Effective mass along ∇x from the ground state's density, in a simple cubic lattice with space group Pn3̄n

In the infinite continuum, H = −∇² + (∇²√ρ)/√ρ has ground state √ρ, where

ρ = 1 + 0.1 C₁ − 0.2 C₂
C₁ = cos(x + y) − cos(x − y) + cyclic
C₂ = sin 4x sin 2y cos z − sin 4x cos y sin 2z + cyclic

For small k along ∇x the lowest band is φ|k|². Bound φ = m/m*, which is also a mean-field condensate's superfluid fraction at this density. “+ cyclic” adds the two images, under x → y → z → x, of all the terms before it in its sum.

Bounds and percentage ranges are rounded outwards (lower limits down, upper ones up). Percentages come from the printed numbers.

For periodic u, the state √ρ exp(iκ(x + u)) has energy κ²J, where J = ⟨ρ|∇(x + u)|²⟩ is a mean over the cell. The best u is exact to order κ², so φ = min J. Subdividing the cell proves 0.39 ≤ ρ ≤ 1.63, so φ ≥ 0.39. By Cauchy–Schwarz, any conserved current also gives a lower bound. A uniform one gives φ ≥ 1/⟨1/ρ⟩ ≥ 0.92, and straight streamlines (Leggett) the mean of each line's harmonic mean, φ ≥ 0.94. At fixed x, ρ averages to 1, so no u(x) improves on φ ≤ 1.

Any u has a residual r = ∇·ρ∇(x + u), and correcting it would lower J by exactly ⟨r (−∇·ρ∇)⁻¹ r⟩. Replacing ρ there by its extremes puts the minimum between J − R/0.39 and J − R/1.63, where R = ⟨r (−∇²)⁻¹ r⟩. These 20 waves are needed, with −∇²f = tf:

wave | t | mean square
f₁ = cos x sin y + cos x sin z | 2 | 1/2
f₂ = cos 4x sin 2y cos z − cos 4x cos y sin 2z | 21 | 1/4
f₃ = cos 2x sin 4y cos z − cos 2x cos y sin 4z | 21 | 1/4
f₄ = sin x sin 4y sin 2z − sin x sin 2y sin 4z | 21 | 1/4
f₅ = sin 2x | 4 | 1/2
f₆ = sin 2x sin y sin z | 6 | 1/8
f₇ = cos x cos 2y sin z + cos x sin y cos 2z | 6 | 1/4
f₈ = sin 2x cos 2y + sin 2x cos 2z | 8 | 1/2
f₉ = sin x cos 3y cos z − sin x cos y cos 3z | 11 | 1/4
f₁₀ = cos 3y sin 2z − sin 2y cos 3z | 13 | 1/2
f₁₁ = cos 2x cos 3y sin 2z − cos 2x sin 2y cos 3z | 17 | 1/4
f₁₂ = sin 4y cos z − cos y sin 4z | 17 | 1/2
f₁₃ = sin 4y cos 3z − cos 3y sin 4z | 25 | 1/2
f₁₄ = sin x cos 5y cos z − sin x cos y cos 5z | 27 | 1/4
f₁₅ = sin 3x sin 4y sin 2z − sin 3x sin 2y sin 4z | 29 | 1/4
f₁₆ = cos 2x sin 4y cos 3z − cos 2x cos 3y sin 4z | 29 | 1/4
f₁₇ = cos 5y sin 2z − sin 2y cos 5z | 29 | 1/2
f₁₈ = cos 2x cos 5y sin 2z − cos 2x sin 2y cos 5z | 33 | 1/4
f₁₉ = sin 5x cos 3y cos z − sin 5x cos y cos 3z | 35 | 1/4
f₂₀ = sin 3x cos 5y cos z − sin 3x cos y cos 5z | 35 | 1/4

∇x·∇C₁ = −2 f₁ and ∇x·∇C₂ = 4 f₂ − 2 f₃ − f₄. So u = 0 has r = −0.2 f₁ − 0.8 f₂ + 0.4 f₃ + 0.2 f₄ and R = 0.2²×(1/2)/2 + 0.8²×(1/4)/21 + 0.4²×(1/4)/21 + 0.2²×(1/4)/21 ≈ 0.02000, giving 0.948 ≤ φ ≤ 0.988. Next vary u in f₁.

−∇·(C₁∇f₁) = −f₁ − 2 f₅ − 6 f₆ + 3 f₇ + 2 f₈
−∇·(C₂∇f₁) = (1/4) f₃ − (1/4) f₄ + f₉ − (3/4) f₁₀ − (1/4) f₁₁ − (1/4) f₁₂ − (3/4) f₁₃ + f₁₄ − (5/4) f₁₅ − (5/4) f₁₆ − (5/4) f₁₇ − (7/4) f₁₈ − 2 f₁₉ + 2 f₂₀

With coefficient c₁, J = 1 + 0.2 c₁ + 0.95 c₁². Near its minimum, u = −0.11 f₁ has J ≈ 0.9895 and
r = 0.009 f₁ − 0.8 f₂ + 0.3945 f₃ + 0.2055 f₄ − 0.022 f₅ − 0.066 f₆ + 0.033 f₇ + 0.022 f₈ − 0.022 f₉ + 0.0165 f₁₀ + 0.0055 f₁₁ + 0.0055 f₁₂ + 0.0165 f₁₃ − 0.022 f₁₄ + 0.0275 f₁₅ + 0.0275 f₁₆ + 0.0275 f₁₇ + 0.0385 f₁₈ + 0.044 f₁₉ − 0.044 f₂₀.
Then R ≈ 0.0103 (its largest parts being 74% from f₂, 18% from f₃ and 4.9% from f₄), so 0.963 ≤ φ ≤ 0.984. The best u has the symmetry of ∇x·∇ρ, and all such waves up to a cutoff give:

symmetrized waves in u | J ≤ | φ ≥ | φ ≤ | width/(1 − φ) | time
27 with t ≤ 21 | 0.97962 | 0.97865 | 0.97939 | 3.6% | 1 ms
64 with t ≤ 38 | 0.97946 | 0.97889 | 0.97933 | 2.1% | 2 ms
143 with t ≤ 66 | 0.97935 | 0.97906 | 0.97928 | 1.1% | 3 ms
309 with t ≤ 110 | 0.979235 | 0.979216 | 0.979231 | 0.072% | 8 ms

So 1.021209 ≤ m*/m ≤ 1.021226. Second order in ρ − 1 gives 1 − 0.02000, which is provably too high, by 3.7% to 3.8% of 1 − φ.

Changing the modulation gives:

ρ | second order | certified φ
1 + 0.05 C₁ − 0.1 C₂ | 0.9950 | [0.9949, 0.9950]
1 − 0.2 C₂ | 0.9900 | [0.9897, 0.9898]
1 + 0.1 C₁ | 0.9900 | [0.9892, 0.9893]